Thermal correlation of the spin-½ XYZ model on the prismatic pentagonal lattice at T = 16

The infinite prismatic pentagonal lattice has sites A, B and C in each cell (x,y). The bonds are A–B, A–B(−1,0), A–C(0,−1), B–C, C–C(1,0) and their translates, where a bare letter means cell 0. Each site has Pauli matrices X, Y, Z, and H is the sum of XᵢXⱼ − 2 YᵢYⱼ + 4 ZᵢZⱼ over bonds. Bound ⟨Z₁Z₂⟩, where spin 1 is on A and spin 2 is on B, in any equilibrium state at temperature T = 16 that has all of H's symmetries.

Bounds are rounded outwards (lower ones down, upper ones up), unless marked "about". Gaps come from the printed numbers.

In equilibrium no local operator a can lower the free energy, which gives the energy–entropy balance ⟨a†[H,a]⟩/T ≥ ⟨a†a⟩ ln(⟨a†a⟩/⟨aa†⟩). The right side is convex, and so at least its tangent (1 + t)⟨a†a⟩ − c⟨aa†⟩ whenever c ≥ eᵗ.

Number the nearby sites 3 = B(−1,0), 4 = C(0,−1), 5 = A(1,0), 6 = C. Then [H, X₁] = 4iZ₁Y₂ + 8iY₁Z₂ + 4iZ₁Y₃ + 8iY₁Z₃ + 4iZ₁Y₄ + 8iY₁Z₄ and [H, Z₁] = −2iY₁X₂ − 4iX₁Y₂ − 2iY₁X₃ − 4iX₁Y₃ − 2iY₁X₄ − 4iX₁Y₄, and so on. Symmetry, with complex conjugation, reduces the averages needed below to m₁ = ⟨Z₁Z₂⟩, m₂ = ⟨X₁X₂⟩, m₃ = ⟨Y₁Y₂⟩, m₄ = ⟨Y₁Y₄⟩, m₅ = ⟨Z₁Z₄⟩, m₆ = ⟨Y₂Y₃⟩, m₇ = ⟨Y₂Y₄⟩, m₈ = ⟨Z₂Z₃⟩, m₉ = ⟨Z₂Z₄⟩, m₁₀ = ⟨X₁X₄⟩, m₁₁ = ⟨X₂X₃⟩ and m₁₂ = ⟨X₂X₄⟩. Each inequality is scaled to whole numbers.

For a lower bound:
a = X₂ − X₁ − iY₁Z₂ + iZ₁Y₂ has ⟨a†a⟩ = 4 − 4m₁ − 4m₂ − 4m₃, ⟨aa†⟩ = 4 + 4m₁ − 4m₂ + 4m₃ and ⟨a†[H,a]⟩ = 16 − 48m₁ − 24m₂ + 16m₄ − 32m₅ − 16m₆ − 16m₇ + 32m₈ + 32m₉ − 8m₁₀ + 8m₁₁ + 8m₁₂, and with t = 3/2, c = 9/2 gives 18 + 50m₁ − 19m₂ + 56m₃ + 2m₄ − 4m₅ − 2m₆ − 2m₇ + 4m₈ + 4m₉ − m₁₀ + m₁₁ + m₁₂ ≥ 0.
a = −iY₂ − X₁Z₂ − iY₁ − Z₁X₂ has ⟨a†a⟩ = 4 − 4m₁ + 4m₂ + 4m₃, ⟨aa†⟩ = 4 + 4m₁ − 4m₂ + 4m₃ and ⟨a†[H,a]⟩ = 24 − 56m₁ + 16m₂ + 40m₃ + 16m₄ − 32m₅ + 16m₆ + 16m₇ + 32m₈ + 32m₉ − 8m₁₀ − 8m₁₁ − 8m₁₂, and with t = 3/2, c = 9/2 gives 19 + 49m₁ − 54m₂ + 21m₃ + 2m₄ − 4m₅ + 2m₆ + 2m₇ + 4m₈ + 4m₉ − m₁₀ − m₁₁ − m₁₂ ≥ 0.
a = X₂ + X₁ + iY₁Z₂ + iZ₁Y₂ has ⟨a†a⟩ = 4 − 4m₁ + 4m₂ + 4m₃, ⟨aa†⟩ = 4 + 4m₁ + 4m₂ − 4m₃ and ⟨a†[H,a]⟩ = 48 − 80m₁ + 40m₂ + 64m₃ + 16m₄ − 32m₅ + 16m₆ + 16m₇ + 32m₈ + 32m₉ − 8m₁₀ − 8m₁₁ − 8m₁₂, and with t = 2, c = 15/2 gives 42 + 74m₁ + 41m₂ − 76m₃ + 2m₄ − 4m₅ + 2m₆ + 2m₇ + 4m₈ + 4m₉ − m₁₀ − m₁₁ − m₁₂ ≥ 0.
The positive operator (1 + X₁X₄)(1 − Y₁Y₄) gives 1 − m₄ + m₅ + m₁₀ ≥ 0.
Added with weights 11, 3, 9, 22, these make 655 + 1363m₁ − 2m₂ − 5m₃ + 24m₄ − 70m₅ + 2m₆ + 2m₇ + 92m₈ + 92m₉ − m₁₀ − m₁₁ − m₁₂ ≥ 0. As no m exceeds 1 in size, m₁ ≥ −947/1363, about −0.695.

For an upper bound:
a = −iY₂ − X₁Z₂ + iY₁ + Z₁X₂ has ⟨a†a⟩ = 4 + 4m₁ + 4m₂ − 4m₃, ⟨aa†⟩ = 4 − 4m₁ − 4m₂ − 4m₃ and ⟨a†[H,a]⟩ = −40 − 72m₁ − 48m₂ + 56m₃ + 16m₄ − 32m₅ − 16m₆ − 16m₇ − 32m₈ − 32m₉ − 8m₁₀ − 8m₁₁ − 8m₁₂, and with t = 1/4, c = 9/7 gives −33 − 205m₁ − 184m₂ + 47m₃ + 14m₄ − 28m₅ − 14m₆ − 14m₇ − 28m₈ − 28m₉ − 7m₁₀ − 7m₁₁ − 7m₁₂ ≥ 0.
a = −iY₂ + X₁Z₂ − iY₁ + Z₁X₂ has ⟨a†a⟩ = 4 + 4m₁ − 4m₂ + 4m₃, ⟨aa†⟩ = 4 − 4m₁ + 4m₂ + 4m₃ and ⟨a†[H,a]⟩ = −24 − 56m₁ + 16m₂ − 8m₃ + 16m₄ − 32m₅ + 16m₆ + 16m₇ − 32m₈ − 32m₉ − 8m₁₀ + 8m₁₁ + 8m₁₂, and with t = 1/2, c = 5/3 gives −5 − 97m₁ + 82m₂ + m₃ + 6m₄ − 12m₅ + 6m₆ + 6m₇ − 12m₈ − 12m₉ − 3m₁₀ + 3m₁₁ + 3m₁₂ ≥ 0.
a = X₂ − X₁ + iY₁Z₂ − iZ₁Y₂ has ⟨a†a⟩ = 4 + 4m₁ − 4m₂ + 4m₃, ⟨aa†⟩ = 4 − 4m₁ − 4m₂ − 4m₃ and ⟨a†[H,a]⟩ = −16 − 48m₁ + 8m₂ + 16m₄ − 32m₅ + 16m₆ + 16m₇ − 32m₈ − 32m₉ − 8m₁₀ + 8m₁₁ + 8m₁₂, and with t = 1, c = 11/4 gives 4 − 44m₁ − 5m₂ − 38m₃ + 2m₄ − 4m₅ + 2m₆ + 2m₇ − 4m₈ − 4m₉ − m₁₀ + m₁₁ + m₁₂ ≥ 0.
The positive operator (1 + Z₂Z₄)(1 + Z₁Z₄) gives 1 + m₁ + m₅ + m₉ ≥ 0.
The positive operator (1 + Z₂Z₃)(1 − Z₁Z₃) gives 1 − 2m₁ + m₈ ≥ 0.
Added with weights 3, 7, 4, 175, 175, these make 232 − 1645m₁ + 2m₂ − 4m₃ + 92m₄ − 9m₅ + 8m₆ + 8m₇ − 9m₈ − 9m₉ − 46m₁₀ + 4m₁₁ + 4m₁₂ ≥ 0. As no m exceeds 1 in size, m₁ ≤ 61/235, about 0.260.

Imposing this for every a on k connected sites, at 12 equally spaced t up to ±1.375, with stationarity and positive density matrices on k + 1 sites, is a semidefinite program. Gaps are relative to the size of a 14-site cluster's uncertified −0.23.
k | shapes of k sites | unknown averages | m₁ ≥ | m₁ ≤ | gap | time
1 | 2 | 9 | −1.000 | 0.810 | 787% | 0.1 s
2 | 3 | 24 | −0.574 | 0.008 | 253% | 0.3 s
3 | 5 | 270 | −0.424 | −0.100 | 141% | 11 s

At k = 3, the range is [−1.000, 1.000] without the balance inequalities, [−0.919, −0.077] with only the negative t, [−0.427, −0.088] with only the positive t, and [−0.444, −0.092] with four t up to ±1.125. Leaving out stationarity gives [−0.424, −0.098]. At other temperatures, with the t spaced to suit, it is [−0.073, −0.052] at T = 64, [−0.172, −0.084] at T = 32, [−0.773, −0.061] at T = 8 and [−0.971, 0.029] at T = 4.